Moment hierarchy for the spin-1 Heisenberg model on the J₁–J₂ pyrochlore lattice, J = (1, −0.5)

Spins 1 sit on the infinite J₁–J₂ pyrochlore lattice. Its 3D cell has four sites (A1 to A4), and A2(0,0,1) is A2 shifted by (0,0,1) cells. Each cell's 36 bonds form two symmetry classes:
class 1, J₁ = 1: A1–A2, A1–A2(0,0,1), A1–A3, A1–A3(1,0,0), A1–A4, A1–A4(0,1,0), A2–A3(1,0,0), A2–A3(0,0,−1), A2–A4(0,1,0), A2–A4(0,0,−1), A3–A4, A3–A4(−1,1,0) (first neighbours, making a connected net)
class 2, J₂ = −0.5: A1–A2(−1,0,0), A1–A2(0,−1,0), A1–A2(1,0,1), A1–A2(0,1,1), A1–A3(0,1,0), A1–A3(0,0,−1), A1–A3(1,−1,0), A1–A3(1,0,1), A1–A4(1,0,0), A1–A4(0,0,−1), A1–A4(−1,1,0), A1–A4(0,1,1), A2–A3, A2–A3(0,1,0), A2–A3(1,0,−1), A2–A3(1,−1,−1), A2–A4, A2–A4(1,0,0), A2–A4(0,1,−1), A2–A4(−1,1,−1), A3–A4(−1,0,0), A3–A4(0,1,0), A3–A4(−1,0,−1), A3–A4(0,1,1) (second neighbours, making a connected net)
H = Σ J Sᵢ·Sⱼ counts each bond once, with ħ = 1. Bound the ground-state energy per site, e.

Bounds and proved ranges are rounded outwards (lower ends down, upper ends up), and a tiny safety margin can shift even round values. Gaps and percentages come from the printed numbers.

Let c₁, c₂ be the means of ⟨S·S⟩ over each class. Then e = 3c₁ − 3c₂. Adding angular momenta shows −c₂ ≥ −1 on a bond and 6c₁ ≥ −4 on a tetrahedron (A1, A2, A3(1,0,0), A4(0,1,0)). Multiplying by 3 and 0.5 and summing gives e ≥ −5.0000.

Any state bounds e from above. These repeat a unit along the given cell vectors, perhaps with commuting or disjoint gates on top, so that interval arithmetic can evaluate them on the infinite lattice.
optimized unit | repeated by | e ≤
24 unentangled spins | (1,0,2) (1,−1,−1) (0,2,0) | −2.0069
eight spins with 72 commuting gates exp(−iθSᶻSᶻ), one a bond, in local axes | (1,0,0) (1,−1,1) (0,1,1) | −2.3048
two 8-site clusters | (1,0,0) (1,−1,1) (0,2,2) | −2.1510
two 10-site and one 4-site cluster joined by seven 3-site gates | (1,0,2) (1,−1,−1) (0,2,0) | −2.2410

The matrix ⟨P†Q⟩ over any list of operators is positive semidefinite in every state. A ground state averaged over symmetries keeps its energy, so entries can be equated under translations and 48 point operations, and many vanish or coincide by spin symmetries and time reversal. Optimizing over the remaining entries, or moments, is a semidefinite program, whose dual certificate is verified in interval arithmetic. The list is centred on A1, with 1 included, and reach is the sum of an operator's sites' distances from the centre, in bonds. For example, with A1, A2, A2(−1,0,0) as sites 0 to 2, the matrix's real part, summed over components, includes
P \ Q | S₀ | S₁ | S₂ | iS₀×S₁ | iS₀×S₂
S₀ | 2 | c₁ | c₂ | −c₁ | −c₂
S₁ | c₁ | 2 | ⟨S₁·S₂⟩ | c₁ | 0
S₂ | c₂ | ⟨S₁·S₂⟩ | 2 | 0 | c₂
iS₀×S₁ | −c₁ | c₁ | 0 | 4 − c₁ − ⟨(S₀·S₁)²⟩ | 2⟨S₁·S₂⟩ − Re⟨(S₀·S₁)(S₀·S₂)⟩
iS₀×S₂ | −c₂ | 0 | c₂ | 2⟨S₁·S₂⟩ − Re⟨(S₀·S₁)(S₀·S₂)⟩ | 4 − c₂ − ⟨(S₀·S₂)²⟩

rung | operators added (how many) | moments | e ≥ | relative gap to −2.3048 | uncertified c₁, c₂ | seconds
1 | Sᵢ to reach 1 (19) | 10 | −4.3162 | 87% | −0.67, 0.77 | <0.1
2 | Sᵢ to reach 2 (103) | 56 | −4.3034 | 87% | −0.66, 0.77 | 0.1
3 | Sᵢ·Sⱼ on bonds to reach 3 (276) | 772 | −4.3034 | 87% | −0.66, 0.77 | 2
4 | Sᵢ×Sⱼ on bonds to reach 2 (66) | 948 | −2.7217 | 18% | −0.49, 0.42 | 3
5 | rank-2 SᵢSⱼ on bonds to reach 2 (66) | 948 | −2.7217 | 18% | −0.49, 0.42 | 3
6 | Sᵢ×Sⱼ on bonds to reach 3 (276); rank-2 SᵢSⱼ on bonds to reach 3 (276) | 2117 | −2.6831 | 16% | −0.49, 0.41 | 14
Rank 2 is the symmetric traceless part of the tensor product.

Starting from rung 5's −2.7217, each group of operators is either dropped or extended by one shell, and the extensions' gains were used to choose rung 6:
operators | e ≥ if dropped | next reach (how many) | moments | e ≥ if extended
Sᵢ | −3.9544 | not run | – | –
Sᵢ·Sⱼ on bonds | −3.7500 | not run | – | –
Sᵢ×Sⱼ on bonds | −4.3034 | 3 (276) | 2117 | −2.6831
rank-2 SᵢSⱼ on bonds | −2.7217 | 3 (276) | 2117 | −2.7217
Dropping Sᵢ×Sⱼ on bonds costs most, 1.5817 or 379% of that rung's gap. Of the extensions that were run, that of Sᵢ×Sⱼ on bonds gains most, 0.0386 or 9.3% of that rung's gap.

Rung 6 raises the −5.0000 worked out above to −2.6831, with a separate certificate that isn't printed. So −2.6831 ≤ e ≤ −2.3048, which is 0.2979 to 0.6762 below the unentangled state's −2.0069. Minimizing and maximizing a mean under rung 5 and e ≤ −2.3048 bounds it too.
symmetry-averaged mean | rung 6, uncertified | best trial state | proved range
c₁ | −0.485 | −0.440 | −0.552 to −0.241
c₂ | 0.409 | 0.329 | 0.216 to 0.527
S·S on A1–A1(1,0,0) (2 steps) | −0.487 | not run | −0.916 to 0.080
S·S on A1–A1(1,−1,0) (2 steps) | −0.214 | not run | −0.717 to 0.403

At other values of J₂, rung 5 and a state with commuting gates, its repeating unit and angles chosen afresh for each row, give these bounds, beside the rung's uncertified means:
J₂ | e ≥ | e ≤ | relative gap | c₁ | c₂ | S·S on A1–A1(1,0,0)
−1.1 | −4.2721 | −3.5999 | 19% | −0.46 | 0.44 | −0.55
−0.9 | −3.7482 | −3.1127 | 20% | −0.47 | 0.43 | −0.53
−0.7 | −3.2302 | −2.7043 | 19% | −0.48 | 0.43 | −0.52
−0.3 | −2.2315 | −1.9168 | 16% | −0.51 | 0.40 | −0.43
−0.1 | −1.7977 | −1.5446 | 16% | −0.54 | 0.30 | −0.19
0.3 | −2.1446 | −1.8486 | 16% | −0.48 | −0.39 | 1.35